Temple's bound for He₄H₆¹³⁺ as a tetrahedron with a larger concentric octahedron

Nuclei 1–4 (charge 2) are 1.2 from the origin along (1,1,1), (1,−1,−1), (−1,1,−1) and (−1,−1,1); nuclei 5–10 (charge 1) are 1.8 from the origin along ±x, ±y and ±z. They are held fixed. An electron in ℝ³, at distances r₁, …, r₁₀ from them, has H = −½Δ − 2/r₁ − 2/r₂ − 2/r₃ − 2/r₄ − 1/r₅ − … − 1/r₁₀ in atomic units. We enclose its ground energy E from a trial function's mean ⟨H⟩ and variance σ².

Bounds are rounded outwards (lower ones down, upper ones up), and gaps come from the printed numbers. Each basis's ⟨H⟩ and Eckart's numerator are rounded up, and ρ and Eckart's denominator down.

The point group Td makes the sites within {1–4} and {5–10} equivalent. The distances, which the sums use unrounded, are
site | to 1–4 | to 5–10 | others' charge/distance, summed | ⟨H⟩ in its 1s orbital
1 | 1.96 (×3) | 1.48 (×3), 2.68 (×3) | 6.21 | −8.18
5 | 1.48 (×2), 2.68 (×2) | 2.55 (×4), 3.6 | 6.05 | −6.14

The ground state has no node, so the group leaves it unchanged, and all trial functions below are invariant too. If ρ is at most the next level of that symmetry, then ⟨(H−E)(H−ρ)⟩ ≥ 0, so E ≥ ⟨H⟩ − σ²/(ρ − ⟨H⟩) once ⟨H⟩ < ρ. Birman–Schwinger with N Sturmian shells on each of the 10 sites and a bounded tail certifies these floors under the first three such levels:
N | lowest | second | third | time
2 | −18.1 | −14.3 | −12.7 | 10 ms
4 | −10.2 | −7.85 | −6.95 | 10 ms
6 | −9.15 | −6.33 | −5.94 | 20 ms
8 | −9.04 | −6.15 | −5.57 | 30 ms
12 | −9.00 | −6.11 | −5.42 | 0.1 s
20 | −8.981 | −6.103 | −5.378 | 3.3 s
So take ρ = −6.11.

As a first trial function u, add up
2e^(−0.25rᵢ²) + 10e^(−1.2rᵢ²) + 10e^(−8rᵢ²) for i = 1–4;
−e^(−0.25rᵢ²) + e^(−8rᵢ²) for i = 5–10.
With T = −½Δ and V = T − H, normalized u has ⟨T⟩ = 1.28, ⟨V⟩ = 9.98, ‖Tu‖² = 8.28, 2⟨Tu,Vu⟩ = 39.30 and ⟨V²⟩ = 110.66. So ⟨H⟩ is in [−8.70, −8.69] and σ² = ‖Hu‖² − ⟨H⟩² ≈ 8.28 − 39.30 + 110.66 − 75.68, from unrounded integrals, is at most 3.97, which gives E ≥ −8.70 − 3.97/2.58 ≥ −10.3.

Now give each site Gaussians with exponents 0.06×2.5ʲ, j = 0–31 for s, 1–10 for p, 1–6 for d and 2–4 for f, and keep their combinations of that symmetry; the interval integrals take 16 s. Temple uses the Ritz vector, and Lehmann's bound is Temple's maximized over the basis, which grows in j or in angular momentum, whichever gives the smaller σ². The split is the percentage of σ² within 0.08 of a site, from 0.08 to 0.8, and beyond 0.8 (uncertified).
basis | size | ⟨H⟩ | σ² ≤ | split | Temple | Lehmann | its gap/(−E)
s, j≤3 | 8 | −8.543 | 3.92 | 31/49/20 | −10.16 | −9.79 | 14%
sp, j≤3 | 14 | −8.814 | 2.79 | 42/51/7 | −9.85 | −9.37 | 6.2%
sp, j≤6 | 26 | −8.968 | 2.31 | 87/12/1 | −9.78 | −9.23 | 2.9%
sp, j≤10 | 42 | −8.974 | 0.522 | 93/3/4 | −9.16 | −9.11 | 1.5%
sp, j≤15 | 52 | −8.9749 | 0.0876 | 62/15/23 | −9.006 | −8.999 | 0.27%
sp, j≤20 | 62 | −8.97495 | 0.0439 | 24/30/46 | −8.9903 | −8.9809 | 0.066%
spd, j≤20 | 80 | −8.97733 | 0.00953 | 62/22/16 | −8.9807 | −8.9798 | 0.028%
spd, j≤25 | 90 | −8.977330 | 0.00500 | 27/42/31 | −8.97908 | −8.97803 | 0.0078%
spdf, j≤25 | 102 | −8.977462 | 0.000786 | 69/16/15 | −8.97774 | −8.97771 | 0.0028%
spdf, j≤31 | 114 | −8.9774626 | 0.000293 | 18/43/39 | −8.977565 | −8.977537 | 0.00083%
In the last row Temple's bound is 0.000293/2.87 ≈ 0.00010 under ⟨H⟩, and beats the Sturmian floor −8.981.

Raising the top exponent from 572 to 55879 divides σ² by 6.0 and lifts Temple's bound by 0.15, while the unrounded ⟨H⟩ moves by 3×10⁻⁵. A missing cusp costs variance in proportion to (charge × ψ)² at the site. The best ψ has |ψ| = 0.65 at {1–4} and |ψ| = 0.087 at {5–10}, which, counting every site, predicts shares of 99% and 1%; within 0.08 of the sites, the row sp, j≤10 has 99% and 1%. In the row sp, j≤20, Lehmann's vector cuts Temple's error, measured from −8.9774626, 3.7-fold although only 97% of it is the wanted state; 3% is the last row's second Ritz state, at −6.10.

Leaving out some of the 114 functions moves the two unrounded bounds as follows:
left out | ⟨H⟩ rises by | Lehmann falls by
j>10 | 3.2×10⁻⁵ | 0.037
exponents up to 0.15 | 2.4×10⁻⁷ | 1.7×10⁻⁶
p | 0.0060 | 0.0043
d | 0.00049 | 0.00058
f | 0.00013 | 0.00031
those on {1–4} | 0.21 | 0.40
those on {5–10} | 0.0024 | 0.0041

The second level's floor from N = 2, −14.3, is under E itself and can't serve as ρ. With ρ = −7.85 from N = 4, Temple's last gap would be 0.00026 in place of 0.00010. Ignoring symmetry, ρ couldn't exceed the first excited level, about −8.044 (uncertified), which would widen the gap at least 3.0-fold. Lehmann's method with two levels under ρ = −5.38 gives E ≥ −8.977523. Its floor for the second level of this symmetry, with the second Ritz value, puts that level in [−6.1026, −6.1003], which is [2.8748, 2.8773] above E. By Eckart's inequality, at most (⟨H⟩ − E)/(ρ − E) ≤ 6.1×10⁻⁵/2.86 ≤ 2.2×10⁻⁵ of the last Ritz vector's squared norm lies outside the true state. Altogether −8.977523 ≤ E ≤ −8.9774626.